One electron on the bare nuclei of C₃H₅NO₃ (SMILES CO/C=C\[N+](=O)[O-])

The 12 nuclei of C₃H₅NO₃ are fixed by this idealized Z-matrix, in bohr and degrees:
C1
O2 C1 2.7
C3 O2 2.6 C1 113
C4 C3 2.55 O2 126 C1 150
N5 C4 2.75 C3 123 O2 −5
O6 N5 2.35 C4 115 C3 165
O7 N5 2.35 C4 120 C3 −15
H8 C1 2.05 O2 108 C3 −175
H9 C1 2.05 O2 111 C3 −60
H10 C1 2.05 O2 111 C3 65
H11 C3 2.05 O2 113 C1 −30
H12 C4 2.05 C3 126 O2 175
One nonrelativistic electron in ℝ³ has H = −½Δ − Σ Zᵢ/rᵢ in atomic units. We enclose the deepest levels of this ion, C₃H₅NO₃⁵³⁺.

Bounds are rounded outwards (lower ones down, upper ones up). Percentages come from the printed numbers.

Near a nucleus Z, the other 11 attract by Φ + U₁ + U₂ + …, where the multipole Uₗ has the angular mean square (Mₗrˡ)²/(2l+1), so M₁ is the field. Its 1s level should be near e = −Z²/2 − Φ. Distances are shown rounded, but all sums use them unrounded.
O2: Φ = 6/2.7 + 6/2.6 + 6/4.59 + 7/5.58 + 8/7.85 + 8/5.15 + 1/3.86 + 2×1/3.93 + 1/3.89 + 1/6.48 ≈ 10.843, so e ≈ −42.843. The fields, 0.89 from C3, 0.82 from C1, 0.30 from O7, 0.28 from C4 and 7 more, combine to M₁ = 1.20; M₂ = 0.502 and M₃ = 0.212.
N5: Φ = 6/8.03 + 8/5.58 + 6/4.66 + 6/2.75 + 2×8/2.35 + 1/9.09 + 1/8.30 + 1/9.28 + 1/6.52 + 1/3.98 ≈ 13.202, so e ≈ −37.702. The fields, 1.4 from O6, 1.4 from O7, 0.79 from C4, 0.28 from C3 and 7 more, combine to M₁ = 0.361; M₂ = 0.891 and M₃ = 0.495.
O6: Φ = 6/10.3 + 8/7.85 + 6/6.65 + 6/4.31 + 7/2.35 + 8/4.17 + 1/11.4 + 1/10.6 + 1/11.5 + 1/8.31 + 1/4.51 ≈ 9.403, so e ≈ −41.403. The fields, 1.3 from N5, 0.46 from O7, 0.32 from C4, 0.14 from C3 and 7 more, combine to M₁ = 2.31; M₂ = 0.690 and M₃ = 0.247.
O7: Φ = 6/7.41 + 8/5.15 + 6/5.34 + 6/4.42 + 7/2.35 + 8/4.17 + 1/7.99 + 1/7.70 + 1/9.02 + 1/7.37 + 1/6.09 ≈ 10.407, so e ≈ −42.407. The fields, 1.3 from N5, 0.46 from O6, 0.31 from C4, 0.30 from O2 and 7 more, combine to M₁ = 2.15; M₂ = 0.627 and M₃ = 0.243.

Cutting space into disjoint balls and their exterior, with Neumann conditions, lowers every level. For a nucleus alone in a ball of radius d, the slopes of hydrogen's regular s and p solutions at Zd give floors, in units of Z²: O (d = 0.7) has its first two levels above −0.503×64 and −0.181×64; N (d = 0.8) has its first two levels above −0.503×49 and −0.181×49; C (d = 0.7) has no level under −0.522×36; H (d = 0.6) has no level under −2.557. In C3's ball the others attract by at most Σ Z/(distance − 0.7) ≈ 6/3.72 + 8/1.9 + 6/1.85 + 7/3.96 + 8/5.95 + 8/4.64 + 1/5.44 + 1/4.26 + 1/4.33 + 1/1.35 + 1/3.40, which rounds up to 15.6. The exterior's potential is harmonic, so it is lowest on some ball's surface. For each ball, here are that attraction, the floors under its first two levels, and the floor under the potential on its surface.
ball | others | first | second | surface
C1 | 12.2 | −31.0 | – | −20.8
O2 | 13.5 | −45.7 | −25.1 | −25.0
C3, C4 | 15.6 | −34.4 | – | −24.2
N5 | 18.4 | −43.1 | −27.3 | −27.2
O6 | 11.7 | −43.9 | −23.3 | −23.2
O7 | 12.9 | −45.1 | −24.5 | −24.4
H11 (the worst H) | 14.2 | −16.8 | – | −15.9
So at most 4 levels lie under ρ = −34.4, set by C3's first level, and the ground energy is at least −45.7, against −1458 for the united atom. The balls tried give no ρ a full hartree above the 1s levels of C, so those aren't enclosed.

With that count, Temple's lower bound lies about σ²/(−34.4 − e) under the energy of a trial function with variance σ². A plain 1s has σ² ≈ M₁²/Z² + 9M₂²/2Z⁴ + 45M₃²/Z⁶. The factor 1 + Σ Uₗ(1/(lZ²) + r/((l+1)Z)), over l ≤ L, cancels those multipoles and gains about 9M₁²/4Z⁴ + 15M₂²/2Z⁶ + 525M₃²/8Z⁸.
O2: σ² ≈ 1.20²/64 + 0.502²/910 + 0.212²/5825 ≈ 0.023, and with every remainder bounded it is at most 0.023, costing 0.023/8.44 = 0.0027. Polarizing gains 0.00079 + 7.2×10⁻⁶ + 1.8×10⁻⁷, and leaves σ² ≤ 0.00031, 1.5×10⁻⁵, 5.5×10⁻⁶ for L = 1, 2, 3.
N5: σ² ≈ 0.361²/49 + 0.891²/534 + 0.495²/2614 ≈ 0.0042, and with every remainder bounded it is at most 0.0044, costing 0.0044/3.30 = 0.0013. Polarizing gains 0.00012 + 5.1×10⁻⁵ + 2.8×10⁻⁶, and leaves σ² ≤ 0.0017, 0.00011, 6.5×10⁻⁶ for L = 1, 2, 3.
O6: σ² ≈ 2.31²/64 + 0.690²/910 + 0.247²/5825 ≈ 0.084, and with every remainder bounded it is at most 0.084, costing 0.084/7.00 = 0.012. Polarizing gains 0.0029 + 1.4×10⁻⁵ + 2.4×10⁻⁷, and leaves σ² ≤ 0.00085, 8.6×10⁻⁵, 6.9×10⁻⁵ for L = 1, 2, 3.
O7: σ² ≈ 2.15²/64 + 0.627²/910 + 0.243²/5825 ≈ 0.073, and with every remainder bounded it is at most 0.073, costing 0.073/8.01 = 0.0091. Polarizing gains 0.0025 + 1.1×10⁻⁵ + 2.3×10⁻⁷, and leaves σ² ≤ 0.00067, 6.7×10⁻⁵, 5.2×10⁻⁵ for L = 1, 2, 3.

Lehmann's method treats the 4 functions together: if (H−λ)(H−ρ) is negative on the span of m of them, m levels lie between λ and ρ. Terms between sites are bounded by Cauchy–Schwarz. This and Ritz's upper bounds take 0.5 s of interval arithmetic. The table has each level's enclosure without polarization, its widths before rounding as L grows, and the best enclosure.
level | near | L=0 | widths at L=1, 2, 3 | best | width/Φ
1 | O2 | [−42.8459, −42.8431] | 4×10⁻⁵, 2×10⁻⁶, 6×10⁻⁷ | [−42.8439258, −42.8439252] | 6×10⁻⁶%
2 | O7 | [−42.4166, −42.4074] | 8×10⁻⁵, 8×10⁻⁶, 6×10⁻⁶ | [−42.409980, −42.409973] | 7×10⁻⁵%
3 | O6 | [−41.416, −41.403] | 0.0001, 1×10⁻⁵, 9×10⁻⁶ | [−41.406237, −41.406227] | 0.0001%
4 | N5 | [−37.7030, −37.7016] | 0.0005, 3×10⁻⁵, 2×10⁻⁶ | [−37.701855, −37.701852] | 2×10⁻⁵%

The O levels spread over at least 1.43, from O2 up to O6. To more digits O6's e is in [−41.4032831, −41.4032830], so level 3 lies between 0.00294 and 0.00296 below it. The balls' −45.7 was 6.7% too low.